Choosing operators to bound an observable: one N–O π bond and two lone pairs of peroxynitrous acid

Peroxynitrous acid (HNO₃, SMILES OON=O, with its heavy atoms numbered from the left). It lies in the xy plane. Bond lengths in Å: N–O4 1.18. We keep 6 electrons in 4 atom-centred combinations of RHF/6-31G orbitals, and freeze the other 26. They are 1 = s(O4), 2 = pz(N), 3 = pz(O4), 4 = p(O4).

Let a_p and b_p remove an up and a down electron from orbital p, and E_pq = a_p†a_q + b_p†b_q. Then H = Σ h_pq E_pq + ½ Σ (pq|rs) (E_pq E_rs − δ_qr E_ps) is defined by these rounded integrals, with h_pq = h_qp and (pq|rs) = (qp|rs) = (rs|pq). Any others are set to zero. That can drop small repulsion integrals, apart from their mean field, which we add to h. With that and the rounding, this H is only a model of the active space. Energies are in millihartree.
h11 = −4322, h22 = −2279, h33 = −3874, h44 = −3850, h14 = 3, h23 = −191
(11|11) = 871, (11|22) = 331, (11|33) = 748, (11|44) = 736, (22|22) = 724, (22|33) = 377, (22|44) = 374, (33|33) = 788, (33|44) = 701, (44|44) = 768
(12|12) = 2, (13|13) = 130, (14|14) = 125, (23|23) = 6, (24|24) = 2, (34|34) = 38
(11|14) = 2, (11|23) = −4, (22|14) = −3, (22|23) = −7, (33|23) = 2, (44|14) = −3, (44|23) = 2
(12|13) = −6

E₀ is the lowest energy of this finite-basis H for 6 electrons with total spin 0. ⟨H⟩ is linear in the moments γ_pq = ⟨E_pq⟩ and Γ(pq|rs) = ⟨E_pq E_rs⟩ − δ_qr γ_ps, the spin-free one- and two-electron reduced density matrices (RDMs). As H is real, we can take the state to be real, with γ_pq = γ_qp and Γ(pq|rs) = Γ(rs|pq) = Γ(qp|sr). Minimizing ⟨H⟩ over all values of the moments that meet a chosen set of necessary conditions is a semidefinite program, and gives a lower bound (the variational 2-RDM method, or bootstrap).

Our operators are the excitations E_pq, the triplet excitations M_pq = √6 b_p†a_q, the singlet pairs S_pq = b_q a_p + b_p a_q, the triplet pairs T_pq = √6 a_q a_p, the hole pairs S† and T†, and c_p = √2 a_p and c†. The square roots only clear fractions. Averaging a state over all directions of its spin leaves γ and Γ unchanged, so we always do so, for trial states too. Then γ and Γ determine the averages of our operators' products. Normal ordering gives
⟨E_pq†E_rs⟩ = δ_pr γ_qs + Γ(qp|rs)
⟨M_pq†M_rs⟩ = 3δ_pr γ_qs − Γ(qp|rs) − 2Γ(qs|rp)

The N-representability conditions that we impose are:
- Sum rules, two for the number of electrons and one for the total spin: Σ γ_pp = 6, Σ_r Γ(pq|rr) = 5γ_pq and Σ_r Γ(pr|rq) = −γ_pq.
- Box bounds: 0 ≤ γ_pp ≤ 2, 0 ≤ Γ(pp|qq) ≤ 4, and any other γ is within ±1 and Γ within ±2.
- ⟨A†A⟩ ≥ 0 for each single operator A above.
- The square O†O has ⟨O†O⟩ ≥ 0 for every real combination O of the operators in a chosen basis, so that their moment matrix ⟨A†B⟩ is positive semidefinite. It has a block for each type of operator, and the constant 1 counts as type E. Complete blocks give the P (S, T), Q (S†, T†) and G (E, M) conditions. With only two holes, Q alone would already be exact.

This H is small enough to diagonalize, so we do that first. To make a trial state, we take the main kets of the exact lowest state, and optimize and round their amplitudes. This trial state, which we don't normalize, gives an upper bound. In its kets, pq creates the singlet pair a_p†b_q† + a_q†b_p†, and pp creates a_p†b_p†.
ψ = 20|11 23 44⟩ + 19|11 33 44⟩ + 9|11 22 44⟩ − |22 33 44⟩
Its energy is U ≈ −13907.770, and its correlation energy, counted from the determinant of its most occupied natural orbitals, is 36. The orbitals hold 2.00, 0.78, 1.23 and 2.00 electrons, each rounded separately. By the gap we mean U minus the lower bound, and by a gain or loss a rise or fall of the lower bound. We also solve with complete blocks beforehand, and use that bound and E₀ to judge our progress and decide when to stop.

We want to bound X = γ22 in the lowest state with this number and spin. It is the number of electrons in orbital 2, and is 0.776 in ψ. That lowest state has ⟨H⟩ ≤ U, so we add that to the conditions, and find the least and the greatest X that they allow. We start from 21 operators, add 2 by a greedy search for the energy's bound, and drop 15 that add little to it. That gives this basis:
Block M: M22, M23, M33
Block S†: S11†, S22†, S23†, S33†, S44†

We first find the interval that complete blocks allow, so that we can stop if ours gets nearly as narrow. At each step we look for single operators or groups of up to three that would rule out the solution at either end, and shortlist them by cheap estimates that use ψ. We try each candidate by solving for both ends again, and keep the one that narrows the interval most per operator. Those that we show or work through are picked afterwards: the winner, the best for each end and for the energy, and a sample that favours the better ones. We give each with the lowest eigenvalue that its block would have at each end's solution, and with what it would gain for the energy's own lower bound. The ends are rounded outwards, and their rises and falls follow from the rounded ends. Choices are made before rounding, and ties or very near ties are broken arbitrarily. Gains, losses and computed bounds follow from the rounded gaps, so a very small gain or loss shows as zero. Moments, matrix entries, weights and other diagnostics are each rounded from unrounded values, so they can disagree in the last digits, or show as zero when small. Numbers are computed in floating point unless they are called proved. Proved bounds are also rounded outwards, and the proof rounds U up. By the minimizer we mean the optimal moments, taken near their analytic centre if they aren't unique.

Step 1. Now 0.433 ≤ X ≤ 1.095, and the gap is 48.0. We try 10 candidates, and show 8.
The solution with the greatest X has Γ(11|14) = −2 (0.00 in ψ; coefficient 4 in ⟨H⟩, counting every term with this moment), γ11 = 2.00, Γ(11|11) = 2.00, Γ(11|44) = 3.99 and Γ(14|41) = −2.00. For O = M11 − M41,
⟨O†O⟩ = [3γ11 − 3Γ(11|11)] + [3γ11 − 2Γ(11|44) − Γ(14|41)] + 6Γ(11|14) = 0.00 + 0.02 − 12.00 = −11.98, against 0 in ψ.
add | eigenvalue at the least X | at the greatest | rise of the least X | fall of the greatest | gain for the energy
E12, E13 | −1.2 | −1.1 | 0.056 | 0.046 | 13.3
E24, E34 | −1.1 | −1.0 | 0.054 | 0.041 | 12.3
M11, M32 | −3.7 | −3.5 | 0.064 | 0.051 | 14.6
M11, M41 | −7.1 | −6.9 | 0.169 | 0.145 | 34.6
M14 | −2.4 | −1.6 | 0.000 | 0.000 | 0.0
M41 | −2.4 | −1.6 | 0.000 | 0.000 | 0.0
M44 | −2.1 | −2.4 | 0.064 | 0.051 | 14.6
S14† | −5.7 | −5.7 | 0.083 | 0.072 | 20.0
We keep M11 and M41.

Step 2. Now 0.602 ≤ X ≤ 0.950, and the gap is 13.42. We try 8 candidates.
The solution with the greatest X has Γ(14|22) = 2 (0.00 in ψ; coefficient −6 in ⟨H⟩), γ11 = 2.00, γ22 = 0.95, Γ(14|41) = −2.00 and Γ(22|22) = 0.23. For O = E41 − 0.7 E22,
⟨O†O⟩ = [γ11 + Γ(14|41)] + 0.49[γ22 + Γ(22|22)] − 1.4Γ(14|22) = 0.00 + 0.58 − 2.80 = −2.22, against 0.44 in ψ.
add | at the least | at the greatest | rise | fall | energy
E11, E22, E41 | −1.8 | −1.7 | 0.120 | 0.112 | 11.95
E14, E22 | −1.7 | −1.5 | 0.118 | 0.109 | 11.82
E14, E22, E41 | −2.5 | −2.3 | 0.119 | 0.110 | 11.89
E22, E41 | −1.7 | −1.5 | 0.119 | 0.110 | 11.89
M12, M42 | −3.0 | −3.0 | 0.120 | 0.111 | 11.91
M14 | −1.2 | −1.2 | 0.000 | 0.000 | 0.00
M32 | 0 | −0.000004 | 0.000 | 0.000 | 0.00
S14† | −0.78 | −0.78 | 0.000 | 0.000 | 0.00
We keep M12 and M42.

Step 3. Now 0.7220 ≤ X ≤ 0.8388, and the gap is 1.509. We try 14 candidates, and show 8.
The solution with the least X has Γ(23|44) = 1.56 (1.80 in ψ; coefficient 4 in ⟨H⟩), γ22 = 0.72, γ23 = 0.891, γ33 = 1.28, Γ(22|44) = 1.44, Γ(24|42) = −0.72, Γ(24|43) = −0.78, Γ(33|44) = 2.56 and Γ(34|43) = −1.28. For O = M42 − M43,
⟨O†O⟩ = [3γ22 − 2Γ(22|44) − Γ(24|42)] + [3γ33 − 2Γ(33|44) − Γ(34|43)] − 2[3γ23 − 2Γ(23|44) − Γ(24|43)] = 0.00 + 0.00 − 0.67 = −0.67, against 0 in ψ.
add | at the least | at the greatest | rise | fall | energy
E42, E43 | −0.11 | −0.10 | 0.0343 | 0.0319 | 1.223
M13 | −0.33 | −0.31 | 0.0343 | 0.0321 | 1.225
M14 | −0.040 | −0.064 | 0.0010 | 0.0014 | 0.057
M32 | −0.018 | −0.038 | 0.0001 | 0.0003 | 0.005
M34 | −0.00048 | −0.00069 | 0.0000 | 0.0000 | 0.000
M43 | −0.33 | −0.31 | 0.0346 | 0.0325 | 1.232
S12†, S13† | −0.11 | −0.10 | 0.0348 | 0.0326 | 1.236
S24†, S34† | −0.11 | −0.10 | 0.0348 | 0.0328 | 1.238
We keep M43, which moves an electron from pz(O4) to p(O4) and flips its spin.

Step 4. Now 0.7566 ≤ X ≤ 0.8063, and the gap is 0.277. We try 12 candidates, and show 8.
The solution with the greatest X has γ33 = 1.195 (1.226 in ψ) and Γ(13|34) = 0.029 (0.000 in ψ; coefficient 0 in ⟨H⟩). For A = M14, B = M23 and C = M33,
⟨A†A⟩ = 3γ44 − 2Γ(11|44) − Γ(14|41) = 0.00
⟨A†B⟩ = −2Γ(12|34) − Γ(14|32) = −0.002, ⟨B†B⟩ = 3γ33 − 2Γ(22|33) − Γ(23|32) = 1.59
⟨A†C⟩ = −2Γ(13|34) − Γ(14|33) = −0.064, ⟨B†C⟩ = −3Γ(23|33) = −1.78, ⟨C†C⟩ = 3γ33 − 3Γ(33|33) = 1.99
So O = A + 0.8B + 0.7C has ⟨O†O⟩ = −0.094, against 0.012 in ψ.
add | at the least | at the greatest | rise | fall | energy
E12, E42 | −0.034 | −0.042 | 0.0037 | 0.0043 | 0.083
M14 | −0.044 | −0.053 | 0.0026 | 0.0029 | 0.058
M14, M32 | −0.078 | −0.094 | 0.0037 | 0.0043 | 0.083
M21 | −0.00064 | −0.00073 | 0.0000 | 0.0000 | 0.000
M31 | −0.0012 | −0.0015 | 0.0000 | 0.0000 | 0.000
M32 | −0.020 | −0.026 | 0.0001 | 0.0001 | 0.003
S14† | −0.011 | −0.014 | 0.0000 | 0.0000 | 0.000
T24†, T34† | −0.00091 | −0.0010 | 0.0002 | 0.0001 | 0.004
We keep M14, which moves an electron from p(O4) to s(O4) and flips its spin.

Step 5. Now 0.7592 ≤ X ≤ 0.8034, and the gap is 0.219. We try 13 candidates, and show 9.
The solution with the least X has Γ(12|34) = −0.014 (0.000 in ψ; coefficient 0 in ⟨H⟩) and γ22 = 0.759 (0.776 in ψ). For A = M41, B = M32 and C = M22,
⟨A†A⟩ = 3γ11 − 2Γ(11|44) − Γ(14|41) = 0.001
⟨A†B⟩ = −2Γ(12|34) − Γ(14|32) = 0.020, ⟨B†B⟩ = 3γ22 − 2Γ(22|33) − Γ(23|32) = 0.362
⟨A†C⟩ = −2Γ(12|24) − Γ(14|22) = 0.021, ⟨B†C⟩ = −3Γ(22|23) = −0.832, ⟨C†C⟩ = 3γ22 − 3Γ(22|22) = 1.91
So O = A − 0.9B − 0.4C has ⟨O†O⟩ = −0.052, against less than 0.0001 in ψ.
add | at the least | at the greatest | rise | fall | energy
E12, E42 | −0.014 | −0.016 | 0.0011 | 0.0014 | 0.025
E12, E43 | −0.014 | −0.015 | 0.0011 | 0.0014 | 0.025
E13, E43 | −0.014 | −0.016 | 0.0011 | 0.0014 | 0.025
M13 | −0.015 | −0.016 | 0.0000 | 0.0000 | 0.000
M21 | −0.00052 | −0.00059 | 0.0000 | 0.0000 | 0.000
M24 | −0.00042 | −0.00052 | 0.0001 | 0.0001 | 0.002
M32 | −0.040 | −0.046 | 0.0011 | 0.0014 | 0.025
T12†, T24† | −0.022 | −0.026 | 0.0013 | 0.0015 | 0.027
T13†, T24† | −0.022 | −0.024 | 0.0012 | 0.0015 | 0.026
We keep M32, which moves an electron from pz(N) to pz(O4) and flips its spin.

We have added 7 operators. We stop here, because little is left to gain in this way. A greedy search for the energy's bound, in which we allow larger groups, would have added the constant, E22, E41, M11, S12†, S13† and S14† instead.
basis | least X | greatest X | energy's gap
chosen for X | 0.760 | 0.802 | 0.194
chosen for the energy | 0.758 | 0.805 | 0.238
complete | 0.760 | 0.802 | 0.188

For a proof, we bound H + fX from below with our basis, where 1/|f| is about the multiplier of the energy condition at each end. The certificates, rounded to rational numbers and verified in exact arithmetic, prove that in every state with this number and spin:
⟨H⟩ + 19X ≥ −13893.323, so ⟨H⟩ ≤ −13907.769 gives X ≥ 0.760.
⟨H⟩ − 19X ≥ −13923.008, so ⟨H⟩ ≤ −13907.769 gives X ≤ 0.803.
So we have proved 0.760 ≤ X ≤ 0.803 in the lowest state of this H with this number and spin. The exact state from our earlier diagonalization has X ≈ 0.781.